35 particles with the Coulomb repulsion 1/r in a periodic 2D cell

35 identical classical particles lie in a periodic cell of area 35, which is a 1 : √2 rectangle. They and their images interact by v(r) = 1/r, in a uniform neutralizing background. Enclose e₀, the least value of the energy per particle e.

Bounds, including those on the frustration, are rounded outwards (lower ones down, upper ones up) after allowing for numerical error, which can move even a round value. Gaps come from the printed bounds.

The edges are 4.975, 7.035, and the wave exp(2πik·x) with indices (n₁ n₂) has k² = q/49.497, where q = 2n₁² + n₂². Take Ewald's split v = s + w with s = erfc(√π r)/r, and let a hat denote the Fourier transform. Then e = b + ½ Σ s(r) + ½ Σ m ŵ(k). The first sum is over a particle's partners and images, averaged over particles, and the second over k ≠ 0, with m = |Σ exp(2πik·x)|²/1225. The constant is b = [−ŝ(0) − w(0)]/2 = −2. Both sums are nonnegative, so e₀ ≥ −2.0001.

A Bravais lattice fits if its reciprocal basis has integer indices with determinant ±35. The best found are:
basis | q | first three r (partners) | ½ Σ s | ½ Σ m ŵ | e, at most
(5 0) (2 −7) | 50, 57 | 1.005 (2), 1.073 (2), 1.163 (2) | 0.021414 | 0.021414 | −1.95717
(0 7) (5 3) | 49, 59 | 0.995 (2), 1.092 (2), 1.155 (2) | 0.02168 | 0.02168 | −1.95664
(0 7) (5 2) | 49, 54 | 0.995 (2), 1.044 (2), 1.231 (2) | 0.02284 | 0.02284 | −1.95432
(5 0) (1 7) | 50, 51 | 1.005 (2), 1.015 (2), 1.279 (2) | 0.023591 | 0.023591 | −1.95281
None of 304 numerical descents beats the first.

Following Delsarte and Yudin, move a function g(x) = Σ g_k cos(2πk·x)/35 from the first sum to the second. Both stay nonnegative if g lies below s summed over images and g_k ≥ −ŵ(k), and the bound rises by [g₀ − g(0)]/2. Linear programs find g, and Taylor bounds on boxes prove the inequality. Gaps are relative to the 0.0428 between b and the upper bound. Unused waves have g_k = 0, so their ½ Σ m ŵ is dropped, which is listed for the best trial on the same scale. The relaxed (dual) optimum can give an unused wave an impossible m ≤ −0.002, and the first with k² < 5.5 is named.
q up to | waves | lower bound | gap | dropped | violated | seconds
16 | 32 | −1.9973 | 94% | 50% | m(2 3) = −0.60 | 0.1
33 | 74 | −1.9845 | 64% | 50% | m(3 4) = −0.46 | 0.3
54 | 124 | −1.9795 | 52% | 23% | m(5 4) = −0.027 | 0.5
108 | 246 | −1.96021 | 7.1% | under 0.1% | m(4 9) = −0.11 | 0.6
166 | 370 | −1.95978 | 6.1% | under 0.1% | m(1 13) = −0.023 | 0.6
249 | 560 | −1.95976 | 6.1% | under 0.1% | m(0 16) = −0.022 | 1.5
So −1.95976 ≤ e₀ ≤ −1.95717.

Some waves of the best certificate, with m averaged over those related by symmetry (uncertified; 0 means zero within the solvers' tolerance):
indices | number | q | k | ŵ | ŵ + g_k | m, relaxed | m, trial
(0 1) | 2 | 1 | 0.142 | 5.08 | 5.12 | 0 | 0
(1 0) | 2 | 2 | 0.201 | 3.06 | 3.10 | 0 | 0
(1 1) | 4 | 3 | 0.246 | 2.18 | 2.22 | 0 | 0
(4 3) | 4 | 41 | 0.910 | 0.0248 | 0.00780 | 0 | 0
(3 5) | 4 | 43 | 0.932 | 0.0209 | 0.00565 | 0 | 0
(2 6) | 4 | 44 | 0.943 | 0.0192 | 0.00505 | 0 | 0
(4 4) | 4 | 48 | 0.985 | 0.0138 | 0.0015 | 0 | 0
(0 7) | 2 | 49 | 0.995 | 0.0127 | 0.00032 | 0 | 0
(5 0) | 2 | 50 | 1.005 | 0.0117 | 0 | 0.011 | 1
(1 7) | 4 | 51 | 1.015 | 0.0108 | 0 | 0.15 | 0
(5 1) | 4 | 51 | 1.015 | 0.0108 | 5.3×10⁻⁶ | 0 | 0
(3 6) | 4 | 54 | 1.044 | 0.00846 | 0 | 0.072 | 0
(5 2) | 4 | 54 | 1.044 | 0.00846 | 0 | 0.22 | 0
(2 7) | 4 | 57 | 1.073 | 0.00666 | 0 | 0.099 | 0.50
(4 5) | 4 | 57 | 1.073 | 0.00666 | 0 | 0.41 | 0
(5 3) | 4 | 59 | 1.092 | 0.00568 | 0 | 0.28 | 0
(0 8) | 2 | 64 | 1.137 | 0.00384 | 0 | 0.11 | 0
(1 8) | 4 | 66 | 1.155 | 0.00329 | 0 | 0.20 | 0
(5 4) | 4 | 66 | 1.155 | 0.00329 | 0.00016 | 0 | 0
(3 7) | 4 | 67 | 1.163 | 0.00304 | 9.1×10⁻⁵ | 0 | 0.50
Over all waves, and from unrounded values, the trial's ½ Σ (ŵ + g_k) m is 4% of the gap, with 4% from (3 7), and its pairs' s − g is the rest.

The infinite triangular crystal has e = −1.960516. This cell provably frustrates it, by between 0.00075 and 0.0034 per particle.